A particle on a graph of seven sites and eight bonds with one lead

A particle hops with amplitude −1 along the bonds 1–2, 1–3, 2–4, 3–5, 3–6, 4–6, 4–7, 5–7, and along semi-infinite chains: one at site 3. The graph's sites have energies ε, and the chains' sites 0. Is the bottom of the spectrum, E₀, a bound state below the band edge −2?
  (a) ε = (−1, −1, −1, 0, 0, 0, 0)
  (b) ε = (0, 0, 0, 0, 0, 0, 1)
  (c) ε = (−1, 1, 0, −1, 0, 0, 1)
  (d) ε = (1, 0, 0, 0, 1, 2, 0)

Bounds are rounded outwards (lower ones down, upper ones up). Percentages come from the rounded numbers as printed.

(a) No hopping is positive, so for any positive ψ, H minus the ratios Hψ/ψ is a sum of squares. The least ratio is therefore a lower bound, even if ψ is not normalizable. Let ψ change by a factor x with each step out along a chain, where the ratio is then −x − 1/x. With x = 3/8 and ψ = (21, 16, 27, 12, 12, 13, 8), Hψ on the graph is
  −21 − 16 − 27 = −64, −16 − 21 − 12 = −49, −27 − 21 − 12 − 13 − 81/8 = −665/8, −16 − 13 − 8 = −37, −27 − 8 = −35, −27 − 12 = −39, −12 − 12 = −24
The least ratio is −37/12 there and −73/24 outside, so E₀ ≥ −37/12 ≥ −3.0834.

For an upper bound, take x = 3/8 and ψ = (5, 4, 7, 3, 3, 3, 2). A chain at site i has the amplitudes ψᵢx, ψᵢx², …, which add ψᵢ²x²/(1 − x²) to the squared norm and −2ψᵢ²x/(1 − x²) to the energy. Over the chains Σψᵢ² = 49, so ⟨H⟩ = [−2(20 + 35 + 12 + 21 + 21 + 9 + 6 + 6) − 25 − 16 − 49 − 49·(48/55)]/[121 + 49·(9/55)] ≤ −3.0442. As that is below −2, the particle binds.

Hence −3.0834 ≤ E₀ ≤ −3.0442, a gap of 3.8% of the trial state's binding energy (3.0442 − 2 = 1.0442). Numerically (uncertified) E₀ ≈ −3.0487, so the lower bound has 89% of the slack.

(b) With x = 6/11 and ψ = (18, 15, 28, 18, 16, 19, 10), Hψ is
  −15 − 28 = −43, −18 − 18 = −36, −18 − 16 − 19 − 168/11 = −751/11, −15 − 19 − 10 = −44, −28 − 10 = −38, −28 − 18 = −46, 10 − 18 − 16 = −24
The least ratio is −22/9 there and −157/66 outside, so E₀ ≥ −22/9 ≥ −2.4445.

For an upper bound, take x = 1/2 and ψ = (6, 5, 9, 6, 5, 6, 3). Over the chains Σψᵢ² = 81, so ⟨H⟩ = [−2(30 + 54 + 30 + 45 + 54 + 36 + 18 + 15) + 9 − 81·(4/3)]/[248 + 81·(1/3)] = −663/275 ≤ −2.4109. As that is below −2, the particle binds.

Hence −2.4445 ≤ E₀ ≤ −2.4109, a gap of 8.2% of the trial state's binding energy (2.4109 − 2 = 0.4109). Numerically E₀ ≈ −2.4132, so the lower bound has 93% of the slack.

(c) With x = 4/9 and ψ = (22, 13, 24, 26, 13, 19, 11), Hψ is
  −22 − 13 − 24 = −59, 13 − 22 − 26 = −35, −22 − 13 − 19 − 32/3 = −194/3, −26 − 13 − 19 − 11 = −69, −24 − 11 = −35, −24 − 26 = −50, 11 − 26 − 13 = −28
The least ratio is −97/36 there and −97/36 outside, so E₀ ≥ −97/36 ≥ −2.6945.

For an upper bound, take x = 1/2 and ψ = (7, 4, 8, 8, 4, 6, 3). Over the chains Σψᵢ² = 64, so ⟨H⟩ = [−2(28 + 56 + 32 + 32 + 48 + 48 + 24 + 12) − 49 + 16 − 64 + 9 − 64·(4/3)]/[254 + 64·(1/3)] = −1100/413 ≤ −2.6634. As that is below −2, the particle binds.

Hence −2.6945 ≤ E₀ ≤ −2.6634, a gap of 4.7% of the trial state's binding energy (2.6634 − 2 = 0.6634). Numerically E₀ ≈ −2.6673, so the lower bound has 87% of the slack.

(d) With x = 5/7 and ψ = (13, 15, 26, 19, 13, 11, 15), Hψ is
  13 − 15 − 26 = −28, −13 − 19 = −32, −13 − 13 − 11 − 130/7 = −389/7, −15 − 11 − 15 = −41, 13 − 26 − 15 = −28, 22 − 26 − 19 = −23, −19 − 13 = −32
The least ratio is −41/19 there and −74/35 outside, so E₀ ≥ −41/19 ≥ −2.1579.

For an upper bound, take x = 2/3 and ψ = (4, 5, 8, 6, 4, 3, 5). Over the chains Σψᵢ² = 64, so ⟨H⟩ = [−2(20 + 32 + 30 + 32 + 24 + 18 + 30 + 20) + 16 + 16 + 18 − 64·(12/5)]/[191 + 64·(4/5)] = −2578/1211 ≤ −2.1288. As that is below −2, the particle binds.

Hence −2.1579 ≤ E₀ ≤ −2.1288, a gap of 23% of the trial state's binding energy (2.1288 − 2 = 0.1288). Numerically E₀ ≈ −2.1337, so the lower bound has 83% of the slack.